Two qubits with XY exchange, and one mode with transverse coupling

With Pauli matrices X, Y, Z and an untruncated oscillator a, in units of a's quantum,
H = Z₁ + Z₂ + X₁X₂ + Y₁Y₂ + a†a + 0.6X₁(a + a†).
Bound the ground energy E from below, by sums of squares and by constraints on the ground state's moments.

Bounds are rounded outwards (lower ones down, upper ones up). Gaps and percentages come from the printed numbers, unless stated otherwise.

H is real and commutes with Z₁Z₂(−1)^(a†a). A Ritz state with up to 8 quanta gives E ≤ −2.23397722, which is S ≈ 0.234 below the uncoupled level at −2.000. Dropping the square A†A with A = 0.6X₁ + a leaves −0.36 + Z₁ + Z₂ + X₁X₂ + Y₁Y₂, so E ≥ −2.3600, a gap of 0.54 S.

Any other squares A†A may be dropped too, if what remains acts on the qubits alone. Letting A combine a, a† and qubit operators of the same symmetry gives −2.2373, closing 97% of that gap. No single further pair of terms, a Pauli operator times a lowering and a raising operator, gains much.

Pruned and rounded, such a certificate is H = R + Σ Qᵢⱼvᵢ†vⱼ, with Q positive semidefinite and given by its lower triangle:
v = (X₁, iY₁, Z₁X₂, iZ₁Y₂, a, a†),
Q = [0.68; −0.5, 0.491; −0.421, 0.5, 0.559; 0.5, −0.49, −0.5, 0.491; 0.505, −0.102, 0.108, 0.102, 0.977; 0.095, −0.102, −0.108, 0.102, 0, 0.023].
Expanding reproduces H's terms with oscillators, here up to adjoints:
X₁a: 0.505 + 0.095 = 0.6
a†a: 0.977 + 0.023 = 1
iY₁a: 0.102 − 0.102 = 0
Z₁X₂a: 0.108 − 0.108 = 0
iZ₁Y₂a: −0.102 + 0.102 = 0
What remains is R = −2.244, so E ≥ −2.244. This short version closes 92% of the first gap.

Allowing every A that is linear in the oscillator is the same as minimizing ⟨H⟩ over moments of degree 2 with all ⟨A†A⟩ ≥ 0, and gives −2.233991. An eigenstate also has ⟨[H, O]⟩ = 0, which that optimum violates. Of the most violated cases, these four gain most, with shares from unrounded bounds:
[H, Z₂a²] = −1.2X₁Z₂a − 2Z₂a² − 2i(X₁Y₂a² − Y₁X₂a²) has the mean −0.0016. Imposed alone, it closes 1.9% of what is left.
[H, X₁X₂a²] = −1.2X₂a − 2X₁X₂a² + 2i(X₁Y₂a² + Y₁X₂a²) has the mean −0.0016. Imposed alone, it closes 1.9% of what is left.
[H, Z₁X₂a] = −0.6iY₁X₂ − 2iY₁a − Z₁X₂a + 2iZ₁Y₂a − 1.2i(Y₁X₂a² + Y₁X₂a†a) has the mean 8.3e-4. Imposed alone, it closes 1.2% of what is left.
[H, iY₁a] = −0.6Z₁ + 2X₁a − iY₁a − 2Z₁X₂a − 1.2(Z₁a² + Z₁a†a) has the mean 5.9e-4. Imposed alone, it closes under 1% of what is left.
A ground state has ⟨O†[H, O]⟩ ≥ 0 as well, since O cannot lower its energy. One case limits the fourth moment:
O = a²: ⟨1.2X₁a†²a + 2a†²a²⟩ ≤ 0.

In the table O runs over the products whose commutator fits the degree, and ⟨Oᵢ†[H, Oⱼ]⟩ is a positive matrix.
constraints | moments | lower bound | gap/S | time
degree 2: squares | 27 | −2.233991 | 5.9e-5 | 10 ms
and [H, O] | 27 | −2.2339824 | 2.2e-5 | 20 ms
and O†[H, O] | 27 | −2.2339824 | 2.2e-5 | 30 ms
degree 4: squares alone | 65 | −2.233991 | 5.9e-5 | 30 ms
and O†[H, O] for O = a² | 65 | −2.23397793 | 3.0e-6 | 30 ms
and [H, O] | 65 | −2.23397758 | 1.5e-6 | 30 ms
and O†[H, O] | 65 | −2.23397723* | 4.3e-8 | 0.1 s
*Proved, but the solver was too inaccurate to tell whether these constraints give more.
Squares of degree 4 alone gain nothing, as their quartic terms cannot cancel. The solver's residuals are bounded with the ground state's ‖aᵏψ‖ ≤ 0.6ᵏ, which follows from taking those powers for O. Maximizing ⟨H⟩ under the last row's constraints gives E ≤ −2.2339772 with no trial state.

With ⟨H⟩ held below the Ritz bound, the sixth row encloses these moments of the equal mixture of ground states:
moment | first row's optimum (uncertified) | proved
⟨Z₁⟩ | −0.421 | [−0.75, −0.09]
⟨Z₂⟩ | −0.560 | [−0.89, −0.23]
⟨X₁X₂⟩ | −0.560 | [−0.89, −0.23]
⟨Y₁Y₂⟩ | −0.421 | [−0.75, −0.09]
⟨X₁a⟩ | −0.419 | [−0.4190, −0.4189]
⟨a²⟩ | 0.251 | [0.2513, 0.2514]
⟨a†a⟩ | 0.231 | [0.2311, 0.2312]